Lehmann's bounds on two ¹Σ⁺ levels of two electrons on charges 2 and 1/2 at R = 3 bohr

Two electrons move in the continuum around fixed point charges: X(1) and X(2) are a distance R apart, where R = 3. In atomic units Ĥ = h₁ + h₂ + 1/r₁₂, with h = −∇²/2 − 2/r_X(1) − (1/2)/r_X(2). Energies omit the Coulomb energy among the centres, 1/3 ≈ 0.333. The point group is C∞v, of whose rotations about the z axis only multiples of 45° are used to sort the states. In the sector ¹Σ⁺ (totally symmetric), the levels are E₀ ≤ E₁ ≤ …, with each multiplet counted once. Enclose the lowest few together.

Energy bounds are rounded outwards (lower ones and ρ down, upper ones up), and certified gaps are rounded up. The height above E₀ and its percentage come from the printed bounds.

The states of h below −0.158 are counted by the eigenvalues above 1 of its Birman–Schwinger kernel. Expanding that in 1300 Sturmians, with a bound on the rest, shows that eigenvalue number 31 is at most 0.93, so there are only 30: 10×σ + 6×π + 3×δ + φ. Gaussian orbitals |i⟩ approximate those, and 6×σ + 3×π + δ more allow for correlation. Bounds on their residuals prove h ≥ Σ eᵢ|i⟩⟨i| − 0.158(1 − P), where P projects on all 44. These are the main ones used below, with their radius about the centre of charge, their mean inverse distance from each kind of centre (which shows where they sit) and their e:

orbital | √⟨r²⟩ | ⟨1/r_X(1)⟩ | ⟨1/r_X(2)⟩ | e
1σ | 1.04 | 2.00 | 0.34 | −2.1676
2σ | 2.48 | 0.49 | 0.65 | −0.7736
3σ | 3.25 | 0.52 | 0.22 | −0.6087
4σ | 4.0 | 0.34 | 0.44 | −0.4031
5σ | 5.6 | 0.24 | 0.27 | −0.3401
6σ | 6.8 | 0.24 | 0.14 | −0.2897
7σ | 8.2 | 0.18 | 0.21 | −0.2162

Without repulsion a configuration has its bare energy, the sum of its e. A state with an electron outside P is only known to lie above −2.1676 − 0.158 = −2.3256, a ceiling on every bound from these orbitals. Bazley's projection restores part of the repulsion: by Cauchy–Schwarz, 1/r₁₂ is at least the operator that is (Q r₁₂ Q)⁻¹ on a set Q of configurations and 0 elsewhere, so that replacement lowers every level.

Alone in Q, a configuration is lifted by 1/⟨r₁₂⟩, which is less than its true ⟨1/r₁₂⟩, while the others stay at their bare energies. The lowest few are:

sector | configuration | bare | ⟨r₁₂⟩ | bare + 1/⟨r₁₂⟩ | ⟨1/r₁₂⟩
¹Σ⁺ | (1σ)² | −2.1676 − 2.1676 = −4.3352 | 1.094 | −3.42 | 1.25
¹Σ⁺ | 1σ 2σ | −2.1676 − 0.7736 = −2.9412 | 2.710 | −2.57 | 0.490
¹Σ⁺ | 1σ 3σ | −2.1676 − 0.6087 = −2.7763 | 2.805 | −2.42 | 0.500
¹Σ⁺ | 1σ 4σ | −2.1676 − 0.4031 = −2.5707 | 3.971 | −2.32 | 0.345
¹Σ⁺ | 1σ 5σ | −2.1676 − 0.3401 = −2.5077 | 5.423 | −2.32 | 0.239
¹Σ⁺ | 1σ 6σ | −2.1676 − 0.2897 = −2.4573 | 6.077 | −2.29 | 0.234
¹Σ⁺ | 1σ 7σ | −2.1676 − 0.2162 = −2.3838 | 7.914 | −2.26 | 0.176

That projection supplies a ρ ≤ Eₙ. Take the lowest n Ritz functions ψ of K correlated Gaussians, with upper bounds λ and residuals r = (Ĥ − λ)ψ. If their matrix of (Ĥ − x)(Ĥ − ρ) has k negative eigenvalues, then at least k levels lie between x and ρ, so Eₙ₋ₖ > x. That is Lehmann's bound. Even with half its kinetic energy, h is certified to stay above −4.4. So with T the electrons' kinetic energy and any s > 0, Ĥ + c ≥ (T + s)/2 for c = 8.8 + s/2. Dividing the product by Ĥ + c gives a weighted bound, in which (ρ + c)μ takes the place of ‖r‖² when x is near λ, for a certified μ ≥ 2⟨r|(T + s)⁻¹|r⟩. For comparison, "one by one" estimates the gap from applying that to single functions from the top down, each taking as its ρ the better of the result for the level above and Bazley's bound on it.

¹Σ⁺ has 16·17/2 (σ⊗σ) + 9·10/2 (π⊗π) + 4·5/2 (δ⊗δ) + 1·2/2 (φ⊗φ) = 192 configurations. With Q made from the lowest orbitals:

orbitals | size of Q | E₀ ≥ | E₁ ≥ | E₂ ≥
1 | 1 | −3.4216 | −2.9412 | −2.7763
2 | 3 | −3.4143 | −2.7763 | −2.5707
4 | 4 | −3.4121 | −2.7763 | −2.5707
5 | 7 | −3.3998 | −2.5707 | −2.5604
8 | 13 | −3.3977 | −2.5607 | −2.5077
13 | 22 | −3.3952 | −2.5582 | −2.4573
18 | 47 | −3.3916 | −2.5575 | −2.4088
30 | 83 | −3.3893 | −2.5565 | −2.4083
37 | 134 | −3.3679 | −2.5498 | −2.4040
44 | 192 | −3.2861 | −2.5399 | −2.3956

Take n = 2, ρ = −2.396, s = 2 and c = 9.8. In brackets is each Ritz value's gap to its weighted lower bound, with both rounded outwards:

K | λ₀ | λ₁ | seconds
8 | −3.216 (1.482) | −2.506 (1.164) | 0.2
16 | −3.236 (0.074) | −2.525 (0.779) | 0.3
32 | −3.239 (0.013) | −2.5333 (0.1141) | 0.7
64 | −3.23960 (0.00101) | −2.5343 (0.0139) | 2.0
128 | −3.23964 (0.00011) | −2.5344 (0.0013) | 6.4
256 | −3.2396484 (0.0000098) | −2.53445 (0.00016) | 24

At K = 256, the certified gaps compare with the estimates from the matrix's diagonal alone:

level | ‖r‖²/(ρ − λ) | unweighted gap | μ(ρ + c)/(ρ − λ) | weighted gap | one by one
E₀ | 0.0762/0.8436484 ≈ 0.090 | 0.091 | 1.11×10⁻⁶·7.404/0.8436484 ≈ 9.7×10⁻⁶ | 0.0000098 | 1.1×10⁻⁵
E₁ | 0.0954/0.13845 ≈ 0.69 | 0.69 | 2.83×10⁻⁶·7.404/0.13845 ≈ 0.00015 | 0.00016 | 0.00015

level | leading configurations (uncertified) | best enclosure | height above E₀
E₀ | (1σ)² 92% | [−3.2396582, −3.2396484] | —
E₁ | 1σ 2σ 80%, 1σ 4σ 10% | [−2.53461, −2.53445] | [0.7050384, 0.7052082] (±0.012%)